The saturation field of a Heisenberg magnet on a bow tie

Site i has spin sᵢ and spin vector Sᵢ (ħ = 1). When −BΣᵢ Sᵢᶻ is added, the fully polarized state is a ground state exactly when B ≥ B*. Enclose B* for
  (a) H = S₁·S₂ + S₁·S₃ + S₂·S₃ + S₃·S₄ + S₃·S₅ + S₄·S₅, with all spins 3/2
  (b) H = S₁·S₂ + S₁·S₃ + S₂·S₃ + S₃·S₄ + S₃·S₅ + S₄·S₅, with all spins 1
  (c) H = S₁·S₂ + S₁·S₃ + 2S₂·S₃ + S₃·S₄ + S₃·S₅ + 4S₄·S₅, with all spins 1
  (d) H = S₁·S₂ + S₁·S₃ + S₂·S₃ + S₃·S₄ + S₃·S₅ + S₄·S₅, with spin 1 on sites 1, 2, 4 and 5; 1/2 on site 3

Bounds are rounded outwards (lower ones down, upper ones up). Percentages come from the rounded numbers as printed.

(a) Put nᵢ = sᵢ − Sᵢᶻ ≥ 0 and let J be the couplings. Counted from the polarized state, the energy is Σ Jnᵢnⱼ + Σ (B − Σⱼ Jsⱼ)nᵢ plus the transverse exchange. With |A|² = A†A, that exchange is the cross part of W/2, where
  W = (1/3)|3S₁⁺ + S₂⁺ + S₃⁺|² + (1/6)|4S₂⁺ + S₃⁺|² + (1/2)|S₃⁺ + 2S₄⁺ + 2S₅⁺|² + |S₄⁺ − S₅⁺|².
The rest of W is Σ κᵢSᵢ⁻Sᵢ⁺, and Sᵢ⁻Sᵢ⁺ = nᵢ(2sᵢ + 1 − nᵢ) ≤ 2sᵢnᵢ. Both W and Σ Jnᵢnⱼ are nonnegative and can be dropped. So no number of flips lowers the energy once B ≥ Σⱼ Jsⱼ + κᵢsᵢ at every site:
site | Σⱼ Jsⱼ | κᵢ | field
1 | 3 | 3 | 15/2
2 | 3 | 1/3 + 8/3 = 3 | 15/2
3 | 6 | 1/3 + 1/6 + 1/2 = 1 | 15/2
4 | 3 | 2 + 1 = 3 | 15/2
5 | 3 | 2 + 1 = 3 | 15/2
So B* ≤ 15/2.

One magnon, made by Σ uᵢSᵢ⁻, lowers the energy if B < Σ Jsᵢsⱼ(uᵢ − uⱼ)²/Σ sᵢuᵢ². With u = (−1, −1, 4, −1, −1),
  B* ≥ [9·5²]/[6·1² + (3/2)·4²] = 15/2 = 7.5. The bounds meet, so B* = 15/2 = 7.5.

(b) Now
  W = (1/3)|3S₁⁺ + S₂⁺ + S₃⁺|² + (1/6)|4S₂⁺ + S₃⁺|² + (1/2)|S₃⁺ + 2S₄⁺ + 2S₅⁺|² + |S₄⁺ − S₅⁺|².
It is enough that B reach these fields:
site | Σⱼ Jsⱼ | κᵢ | field
1 | 2 | 3 | 5
2 | 2 | 1/3 + 8/3 = 3 | 5
3 | 4 | 1/3 + 1/6 + 1/2 = 1 | 5
4 | 2 | 2 + 1 = 3 | 5
5 | 2 | 2 + 1 = 3 | 5
So B* ≤ 5.

With u = (−1, −1, 4, −1, −1),
  B* ≥ [4·5²]/[4·1² + 4²] = 5. The bounds meet, so B* = 5.

(c) Now
  W = (1/4)|S₃⁺ + 4S₄⁺ + 4S₅⁺|² + (1/6)|S₁⁺ + 6S₂⁺ + 2S₃⁺|² + (1/444)|8S₁⁺ + 37S₃⁺|² + (495/74)|S₁⁺|².
It is enough that B reach these fields:
site | Σⱼ Jsⱼ | κᵢ | field
1 | 2 | 1/6 + 16/111 + 495/74 = 7 | 9
2 | 3 | 6 | 9
3 | 5 | 1/4 + 2/3 + 37/12 = 4 | 9
4 | 5 | 4 | 9
5 | 5 | 4 | 9
So B* ≤ 9.

With u = (0, 0, 0, 1, −1),
  B* ≥ [2·1² + 4·2²]/[2·1²] = 9. The bounds meet, so B* = 9.

(d) Now
  W = (1/3)|3S₁⁺ + S₂⁺ + S₃⁺|² + (1/6)|4S₂⁺ + S₃⁺|² + (1/2)|S₃⁺ + 2S₄⁺ + 2S₅⁺|² + |S₄⁺ − S₅⁺|².
It is enough that B reach these fields:
site | Σⱼ Jsⱼ | κᵢ | field
1 | 3/2 | 3 | 9/2
2 | 3/2 | 1/3 + 8/3 = 3 | 9/2
3 | 4 | 1/3 + 1/6 + 1/2 = 1 | 9/2
4 | 3/2 | 2 + 1 = 3 | 9/2
5 | 3/2 | 2 + 1 = 3 | 9/2
So B* ≤ 9/2.

With u = (−1, −1, 7, −1, −1),
  B* ≥ [2·8²]/[4·1² + (1/2)·7²] = 256/57 ≥ 4.4912.

Hence 4.4912 ≤ B* ≤ 4.5, a gap of 0.20% of the lower bound. Numerically (uncertified) B* ≈ 4.50000, so the lower bound has all of the slack.